Where the heavier nuclei go in HeH₅⁶⁺ as a piece of the simple cubic lattice

Sites 1–6 are fixed at (0,0,0), (0,1,0), (0,1,1), (0,2,1), (1,2,1) and (2,2,1), in units of 1.4. Arrangement I has He on 1; II has He on 2; III has He on 3; IV has He on 4; V has He on 5; VI has He on 6. The other sites hold protons. An electron in ℝ³ has H = −½Δ − Σ Zᵢ/rᵢ in atomic units, Zᵢ being the 6 charges and rᵢ its distances to them. How do I, II, III, IV, V and VI rank by the ground energy E, and by E + U with the nuclear repulsion U?

Bounds are rounded outwards (lower ones down, upper ones up). Differences and the percentage come from the printed bounds.

First, each one's point group, its repulsion, and the upper bound from an atomic orbital exp(−Zᵢrᵢ) on the best site:
I (C₁): U = 6/1.4 + 4/√3.92 + 1/√5.88 + 1/2.8 + 3/√9.8 + 3/√11.76 + 2/4.2 is in [9.384878, 9.384879]. Site 1 feels the potential 1/1.4 + 1/1.98 + 1/3.13 + 1/3.43 + 1/4.2 ≈ 2.07, and gives E ≤ −4.05.
II (C₁): U = 7/1.4 + 4/√3.92 + 2/√5.88 + 1/2.8 + 2/√9.8 + 3/√11.76 + 1/4.2 is in [9.954023, 9.954024]. Site 2 feels the potential 2/1.4 + 1/1.98 + 1/2.42 + 1/3.43 ≈ 2.64, and gives E ≤ −4.61.
III (C₁): U = 7/1.4 + 5/√3.92 + 1/√5.88 + 1/2.8 + 3/√9.8 + 2/√11.76 + 1/4.2 is in [10.074539, 10.074540]. Site 3 feels the potential 2/1.4 + 2/1.98 + 1/3.13 ≈ 2.76, and gives E ≤ −4.73.
IV (C₁): U = 7/1.4 + 4/√3.92 + 1/√5.88 + 2/2.8 + 3/√9.8 + 2/√11.76 + 1/4.2 is in [9.926605, 9.926606]. Site 4 feels the potential 2/1.4 + 1/1.98 + 1/2.8 + 1/3.13 ≈ 2.61, and gives E ≤ −4.58.
V (C₁): U = 7/1.4 + 4/√3.92 + 2/√5.88 + 1/2.8 + 2/√9.8 + 3/√11.76 + 1/4.2 is in [9.954023, 9.954024]. Site 5 feels the potential 2/1.4 + 1/1.98 + 1/2.42 + 1/3.43 ≈ 2.64, and gives E ≤ −4.61.
VI (C₁): U = 6/1.4 + 3/√3.92 + 1/√5.88 + 2/2.8 + 3/√9.8 + 3/√11.76 + 2/4.2 is in [9.236944, 9.236945]. Site 6 feels the potential 1/1.4 + 1/2.8 + 1/3.13 + 1/3.43 + 1/4.2 ≈ 1.92, and gives E ≤ −3.91.

By Lieb's monotonicity theorem, E can't fall if none of the 15 distances shrinks. No matching of equal nuclei does that for any two of I, II, III, IV, V and VI.

Write E = −k²/2. Relative to −½Δ + k²/2, each k/rᵢ has the eigenvalue 1/n on the nth shell of Sturmians (hydrogen orbitals with exponent k) about its site. Raising these to 1/(N+1) past shell N can only strengthen the attraction, and dropping them only weaken it, so finite matrices enclose E (Birman–Schwinger). The table has these enclosures, and how many of the 15 pairs they order.
N | I | II | III | IV | V | VI | by E | by E+U | time
2 | [−6.75, −2.78] | [−6.78, −3.07] | [−6.78, −3.14] | [−6.78, −3.08] | [−6.78, −3.00] | [−6.75, −2.61] | 0 | 0 | 0.2 s
4 | [−4.85, −3.69] | [−5.12, −4.15] | [−5.18, −4.29] | [−5.12, −4.14] | [−5.09, −4.11] | [−4.77, −3.55] | 0 | 0 | 0.4 s
6 | [−4.44, −4.04] | [−4.85, −4.52] | [−4.95, −4.67] | [−4.85, −4.55] | [−4.82, −4.48] | [−4.29, −3.89] | 8 | 0 | 1.4 s
8 | [−4.34, −4.16] | [−4.78, −4.65] | [−4.89, −4.77] | [−4.79, −4.66] | [−4.75, −4.61] | [−4.18, −4.00] | 9 | 0 | 7.4 s

N = 8 leaves open I/VI, II/III, II/IV, II/V, III/IV, IV/V in E, and I/II, I/III, I/IV, I/V, I/VI, II/III, II/IV, II/V, II/VI, III/IV, III/V, III/VI, IV/V, IV/VI, V/VI in E + U. The ground state is invariant under its point group, and the same shells give a floor ρ under the second invariant level. So an invariant Gaussian trial function with variance σ² has Temple's E ≥ ⟨H⟩ − σ²/(ρ − ⟨H⟩).
I: 678 functions (43 s) give E ≤ ⟨H⟩ ≤ −4.263253 and σ² ≤ 0.000136; with ρ = −3.75, E(I) ≥ −4.263253 − 0.000136/0.513253 ≥ −4.26352.
II: 678 functions (45 s) give E ≤ ⟨H⟩ ≤ −4.730852 and σ² ≤ 0.000119; with ρ = −3.7, E(II) ≥ −4.730852 − 0.000119/1.030852 ≥ −4.73097.
III: 678 functions (36 s) give E ≤ ⟨H⟩ ≤ −4.8483023 and σ² ≤ 0.000120; with ρ = −3.56, E(III) ≥ −4.8483023 − 0.000120/1.2883023 ≥ −4.848396.
IV: 678 functions (46 s) give E ≤ ⟨H⟩ ≤ −4.7374403 and σ² ≤ 0.000112; with ρ = −3.62, E(IV) ≥ −4.7374403 − 0.000112/1.1174403 ≥ −4.73755.
V: 678 functions (36 s) give E ≤ ⟨H⟩ ≤ −4.695631 and σ² ≤ 0.000130; with ρ = −3.76, E(V) ≥ −4.695631 − 0.000130/0.935631 ≥ −4.69577.
VI: 678 functions (36 s) give E ≤ ⟨H⟩ ≤ −4.095268 and σ² ≤ 0.000112; with ρ = −3.76, E(VI) ≥ −4.095268 − 0.000112/0.335268 ≥ −4.09561.

With the best bounds above, the differences in E are IV − III in [0.11075, 0.11096], II − IV in [0.00647, 0.00670], V − II in [0.03508, 0.03534], I − V in [0.43211, 0.43252] and VI − I in [0.16764, 0.16826]. So III < IV < II < V < I < VI. The widest enclosure is 0.045% of the least difference between III and VI, 0.7526923. Despite a smaller U, IV binds the electron better than II and IV binds the electron better than V. The single orbitals wrongly put II below IV and V below IV. The differences in E + U are VI − I in [0.01970, 0.02032], IV − VI in [0.04737, 0.04784], II − IV in [0.03388, 0.03412], III − II in [0.00297, 0.00319] and V − III in [0.03201, 0.03225]. So I < VI < IV < II < III < V. I beats VI and III beats V in spite of more repulsion.